Gap of a frustration-free condensate with 3 modes

N bosons with annihilators a, b, c have the Hamiltonian H/N, where H = B₁†B₁ + B₂†B₂ + B₃†B₃ + B₄†B₄ and
B₁ = a² − ab
B₂ = a² − b²
B₃ = ab − b²
B₄ = ac − bc
Bound the least nonzero level Δ as N → ∞.

H is a sum of positive terms hᵢⱼ, one for each pair of particles. On monomials in the creation operators it acts by differentiation, and is an integer matrix. It conserves n(c). Two particles: H = [[4,−1,−2], [−2,2,−2], [−2,−1,4]] on a²,ab,b²; H = [[1,−1], [−1,1]] on ac,bc; and H = 0 on any other pair. So a pair term has norm 6.

Upper bounds. A condensate φ on which every B vanishes has zero energy. Move one boson to an eigenvector of the weighted sum of ∇B∇Bᵀ/|φ|². That state is an eigenstate of H/N up to an error of order 1/√N, so each nonzero eigenvalue x is at least Δ. A search for condensates with low x gave these examples. By amplitudes a:b:c,
0:0:1 has [[1,−1,0], [−1,1,0], [0,0,0]], x²(x − 2) = 0, so Δ ≤ 2.
1:1:0 has [[3,−3,0], [−3,3,0], [0,0,0]], x²(x − 6) = 0, so Δ ≤ 6.
1:1:6 has [[21,−21,0], [−21,21,0], [0,0,0]]/19, x²(19x − 42) = 0, so Δ ≤ 42/19.
1:1:1 has [[7,−7,0], [−7,7,0], [0,0,0]]/3, x²(3x − 14) = 0, so Δ ≤ 14/3.
1:1:2 has [[5,−5,0], [−5,5,0], [0,0,0]]/3, x²(3x − 10) = 0, so Δ ≤ 10/3.

Lower bounds. H² sums products of pair terms that coincide (≥ 0), share one particle (T) or are disjoint (R ≥ 0). If T + tR ≥ κH for n particles and some fixed t, averaging over the n-subsets of N particles gives T + tR(n − 3)/(N − 3) ≥ κH(N − 2)/(n − 2). For large N the left side is at most H², so Δ ≥ κ/(n − 2). For n = 3, κ is the least generalized eigenvalue away from the zero mode. On the classes of connected states on which H acts:
a³,a²b,ab²,b³: H = [[12,−2,−2,0], [−6,8,−4,−6], [−6,−4,8,−6], [0,−2,−2,12]], T = [[102,−24,−18,24], [−72,66,−24,−54], [−54,−24,66,−72], [24,−18,−24,102]], (κ − 6)(κ − 8)(2κ − 21) = 0, κ = 6
a²c,abc,b²c: H = [[6,−2,−2], [−4,4,−4], [−2,−2,6]], T = [[22,−10,−2], [−20,20,−20], [−2,−10,22]], (κ − 3)(κ − 5) = 0, κ = 3
ac²,bc²: H = [[2,−2], [−2,2]], T = [[4,−4], [−4,4]], κ = 2
So Δ ≥ 2.

Lower bounds on Δ as n grows. Knabe's version uses only the n-particle gap ε and the pair term's norm, and the other columns are κ/(n − 2):
n | largest matrix | gap ε of H ≥ | Knabe (ε − 6)/(n − 2) | t = 0 | t = 1 | t = 100 | seconds
3 | 4 | 4 | none | 2 | 2 | 2 | 0.03
4 | 5 | 6 | none | 2 | 2 | 2 | 0.03
5 | 6 | 8 | 2/3 | 2 | 2 | 2 | 0.04
7 | 8 | 12 | 6/5 | 2 | 2 | 2 | 0.05
10 | 11 | 18 | 3/2 | 2 | 2 | 2 | 0.08
15 | 16 | 28 | 22/13 | 2 | 2 | 2 | 0.1
25 | 26 | 48 | 42/23 | 2 | 2 | 2 | 0.3

So Δ = 2 exactly. A worst state (uncertified) at n = 25, t = 100 has mean composition 2:2:96%, against 0:0:100% for the best condensate above.